H in a magnetic field of 1.5 and in a cavity of radius 4: a moment bootstrap for the energy, and which identities to add

An electron moves at distance r from a charge 1 fixed at the origin, and at distance ρ from the z axis. A magnetic field of strength 1.5 is parallel to z. In the symmetric gauge, and with spin left out, it adds 1.5²/8 times the squared distance from the axis. A hard wall confines it to r ≤ 4. E is the lowest level with angular momentum 0 about the z axis. In atomic units
  H = −∇²/2 + V, with V = 9ρ²/32 − 1/r.
A large variational calculation gives E ≈ −0.184122 (computed). The task is to prove a lower bound without a basis set.

The configurations are 0 ≤ ρ ≤ r ≤ 4. The lowest state is unique and has no nodes, so it is a function of r and ρ. With Δ = ∇²,
  |∇r|² = 1, |∇ρ|² = 1, ∇r·∇ρ = ρ/r, Δr = 2/r, Δρ = 1/ρ.

Let ψ be the lowest state, ⟨X⟩ the mean of X with weight |ψ|², and g = ∇ ln ψ. For any function f, ⟨f(H − E)⟩ = 0, which after integrating by parts reads
  ⟨f|g|²/2 + f(V − E) − Δf/4⟩ = 0.
For any vector field Y, integrating by parts gives
  ⟨Y·g + div Y/2⟩ = 0,
where div(h∇v) = ∇h·∇v + hΔv. Here Y and ∇f must stay bounded near the charges, have no jumps, and grow at most like a power, so that no boundary term is left. The bootstrap keeps a few of these identities, forgets that they come from a wave function, and allows any probability distribution of the configuration and of g that satisfies them. The bound is the lowest energy of any allowed distribution. An identity that this distribution already satisfies can't improve it alone. One that it violates may not either, if other distributions tie with it. To prove a bound, add the identities with multipliers, so that f and Y become sums. Completing the square in g gives
  ⟨f(V − E) − Δf/4 + div Y/2 − |Y|²/(2f)⟩ ≤ 0, provided that f ≥ 0.
So if the function in these brackets is nowhere negative with E₀ in place of E, then (E − E₀)⟨f⟩ ≥ 0, and E ≥ E₀. “Proved” means that this was verified rigorously for all configurations by Bernstein subdivision. Proved bounds are rounded down, and the gaps and their percentages come from the bounds and E as printed. Limits are for ε → 0⁺, and a vanishing probability can still add to a mean that is large there. The distributions are rounded, so they meet even the kept identities only to within about 3% of their terms.

Each round scans a list of 16 simple identities for single additions, taking each f with its matching Y. It also looks for groups, by adding all the identities up to some degree and, if they gain, dropping the least useful in turn. It sets aside additions that gain too little, are numerically doubtful, or would bring more than 6 new identities or 17 in all. Of the rest it keeps the one with the largest estimate of ln(old gap/new gap)/(n + 1), even if another has a better bound. Here n is the number of identities added, and the gap is to the computed E. Any other additions shown are picked afterwards, and only if their bounds are worse and don't nearly tie. The tests on the distributions also come afterwards, and play no part in the choice.

Start with (1) and (2):
  (1) f = 1: ⟨|g|²⟩/2 + 9⟨ρ²⟩/32 − ⟨1/r⟩ − E = 0.
  (2) Y = ∇r: ⟨∇r·g⟩ + ⟨1/r⟩ = 0.
With f = 1 and Y = ∇r, E ≥ −0.5 is proved, which leaves a gap of 0.32 to the computed E.
The allowed distribution with the lowest energy is about this one (computed), which no wave function has:
  probability 1 at r = 2, ρ = 0 (along the axis), with g = −∇r
  probability 0.5ε at r = ε, ρ = 0 (at the origin, along the axis), with g = −∇r

Round 1. Some of the candidate identities, tested on this distribution with E = −0.5:
  (3) f = ρ²: ⟨ρ²|g|²⟩/2 − 1 − ⟨ρ²/r⟩ + 9⟨ρ⁴⟩/32 − E⟨ρ²⟩ = 0.
    Here the left side is 0 − 1.00 + 0 + 0 + 0 ≈ −1.00.
  (4) Y = ρ²∇r: ⟨ρ²∇r·g⟩ + 2⟨ρ²/r⟩ = 0.
    Here the left side is 0 + 0 ≈ 0.00.
  (5) Y = ρ∇ρ: ⟨ρ∇ρ·g⟩ + 1 = 0.
    Here the left side is 0 + 1.00 ≈ 1.00.
  (6) Y = r∇r: ⟨r∇r·g⟩ + 3/2 = 0.
    Here the left side is −2.00 + 1.50 ≈ −0.50.
Adding identities to those kept so far would give (computed):
  (3) and (4): E ≥ −0.44
  (5): E ≥ −0.29
  (6): no gain (meaning under about 1% of what is left to gain)
Keep (5). With f = 1 and Y = 1.04∇r + 0.3ρ∇ρ, E ≥ −0.29 is proved, which leaves a gap of 0.11.
The allowed distribution with the lowest energy is about this one (computed), which no wave function has:
  probability 1 at r = 0.79, ρ = 0.79 (perpendicular to the axis), with g = −1.04∇r − 0.24∇ρ

Round 2. Some of the candidate identities, tested on this distribution with E = −0.29:
  (3) as above.
    Here the left side is 0.51 − 1.00 − 0.79 + 0.11 + 0.18 ≈ −0.99.
  (4) as above.
    Here the left side is −0.80 + 1.58 ≈ 0.78.
  (7) Y = r²∇r: ⟨r²∇r·g⟩ + 2⟨r⟩ = 0.
    Here the left side is −0.80 + 1.58 ≈ 0.78.
  (6) as above.
    Here the left side is −1.01 + 1.50 ≈ 0.49.
Adding identities to those kept so far would give (computed):
  (3) and (4): E ≥ −0.198
  (7): E ≥ −0.279
  (6): E ≥ −0.272
Keep (3) and (4). Leaving one of them out would give, for example (computed):
  (4) alone: E ≥ −0.233
  (3) alone: E ≥ −0.266
With f = 1 + 0.05ρ² and Y = (1.001 + 0.19ρ²)∇r + 0.353ρ∇ρ, E ≥ −0.1981 is proved, which leaves a gap of 0.014.
The allowed distribution with the lowest energy is about this one (computed), which no wave function has:
  probability 0.41 at r = 0.4, ρ = 0.4 (perpendicular to the axis), with g = −1.02∇r − 0.14∇ρ
  probability 0.32 at r = 1.46, ρ = 1.46 (perpendicular to the axis), with g = −1.27∇r − 0.466∇ρ
  probability 0.27 at r = 4, ρ = 0 (at the wall, along the axis), with g = −∇r

Round 3. Some of the candidate identities, tested on this distribution with E = −0.1981:
  (7) as above.
    Here the left side is −5.58 + 3.42 ≈ −2.16.
  (6) as above.
    Here the left side is −2.08 + 1.50 ≈ −0.58.
  (8) Y = ρ³∇ρ: ⟨ρ³∇ρ·g⟩ + 2⟨ρ²⟩ = 0.
    Here the left side is −1.76 + 1.50 ≈ −0.26.
  (9) f = r: ⟨r|g|²⟩/2 − ⟨1/r⟩/2 − 1 + 9⟨rρ²⟩/32 − E⟨r⟩ = 0.
    Here the left side is 1.35 − 0.66 − 1.00 + 0.29 + 0.34 ≈ 0.32.
  (10) f = r²: ⟨r²|g|²⟩/2 − 3/2 − ⟨r⟩ + 9⟨r²ρ²⟩/32 − E⟨r²⟩ = 0.
    Here the left side is 3.23 − 1.50 − 1.71 + 0.41 + 1.00 ≈ 1.43.
Adding identities to those kept so far would give (computed):
  (7): no gain
  (6): no gain
  (8): E ≥ −0.1901
  (6) and (9): E ≥ −0.1942
  (7) and (10): E ≥ −0.1949
Keep (8). With f = 1 − 0.0053ρ² and Y = (1.0001 + 0.147ρ²)∇r + (0.3047ρ − 0.033ρ³)∇ρ, E ≥ −0.1902 is proved, which leaves a gap of 0.0061.
The allowed distribution with the lowest energy is about this one (computed), which no wave function has:
  probability 0.457 at r = 1.23, ρ = 1.23 (perpendicular to the axis), with g = −1.23∇r − 0.32∇ρ
  probability 0.29 at r = 4, ρ = 0 (at the wall, along the axis), with g = −∇r
  probability 0.23 at r = 0.27, ρ = 0.27 (perpendicular to the axis), with g = −1.01∇r − 0.082∇ρ
  probability 0.023 at r = 4, ρ = 2.2 (at the wall, at 33° to the axis), with g = −1.76∇r − 0.33∇ρ

Round 4. Some of the candidate identities, tested on this distribution with E = −0.1902:
  (6) as above.
    Here the left side is −2.28 + 1.50 ≈ −0.78.
  (9) as above.
    Here the left side is 1.47 − 0.65 − 1.00 + 0.37 + 0.36 ≈ 0.55.
  (11) Y = rρ∇ρ: ⟨rρ∇ρ·g⟩ + ⟨r⟩ + ⟨ρ²/r⟩/2 = 0.
    Here the left side is −1.35 + 1.88 + 0.33 ≈ 0.86.
Adding identities to those kept so far would give (computed):
  (6): no gain
  (6), (9) and (11): E ≥ −0.1871
Keep (6), (9) and (11). Leaving one of them out would give, for example (computed):
  (6) and (9) alone: no gain
  (9) and (11) alone: E ≥ −0.1899
With f = 1 + 0.093r − 0.0218ρ² and Y = (1.0471 + 0.13r + 0.095ρ²)∇r + (0.235ρ + 0.07rρ − 0.031ρ³)∇ρ, E ≥ −0.1873 is proved, which leaves a gap of 0.0032.
The allowed distribution with the lowest energy is about this one (computed), which no wave function has:
  probability 0.646 at r = 0.59, ρ = 0.52 (at 62° to the axis), with g = −1.1∇r − 0.13∇ρ
  probability 0.26 at r = 1.85, ρ = 1.55 (at 57° to the axis), with g = −1.35∇r − 0.4∇ρ
  probability 0.054 at r = 0.65, ρ = 0 (along the axis), with g = −1.07∇r
  probability 0.04 at r = 4, ρ = 0 (at the wall, along the axis), with g = −1.14∇r

Round 5. Some of the candidate identities, tested on this distribution with E = −0.1873:
  (10) as above.
    Here the left side is 1.88 − 1.50 − 1.06 + 0.62 + 0.33 ≈ 0.27.
  (7) as above.
    Here the left side is −2.53 + 2.11 ≈ −0.42.
  (12) Y = rρ²∇r: ⟨rρ²∇r·g⟩ + 5⟨ρ²⟩/2 = 0.
    Here the left side is −2.07 + 2.00 ≈ −0.07.
  (13) f = r³: ⟨r³|g|²⟩/2 − 3⟨r⟩ − ⟨r²⟩ + 9⟨r³ρ²⟩/32 − E⟨r³⟩ = 0.
    Here the left side is 4.15 − 3.17 − 1.78 + 1.12 + 0.82 ≈ 1.14.
  (14) Y = r³∇r: ⟨r³∇r·g⟩ + 5⟨r²⟩/2 = 0.
    Here the left side is −5.87 + 4.44 ≈ −1.43.
Adding identities to those kept so far would give (computed):
  (7) and (10): E ≥ −0.1870
  (7): E ≥ −0.1870
  (7) and (12): E ≥ −0.1859
  (12): E ≥ −0.1866
  (13) and (14): E ≥ −0.1870
Keep (7) and (12). With f = 1 + 0.0656r − 0.0352ρ² and Y = (1.0328 + 0.1475r − 0.002r² + 0.0357ρ² − 0.019rρ²)∇r + (0.1568ρ + 0.11rρ − 0.02ρ³)∇ρ, E ≥ −0.18598 is proved, which leaves a gap of 0.0019.
One more round was tried, but did not end in a better proved bound.

With 11 identities, the gap is 0.59% of the first one.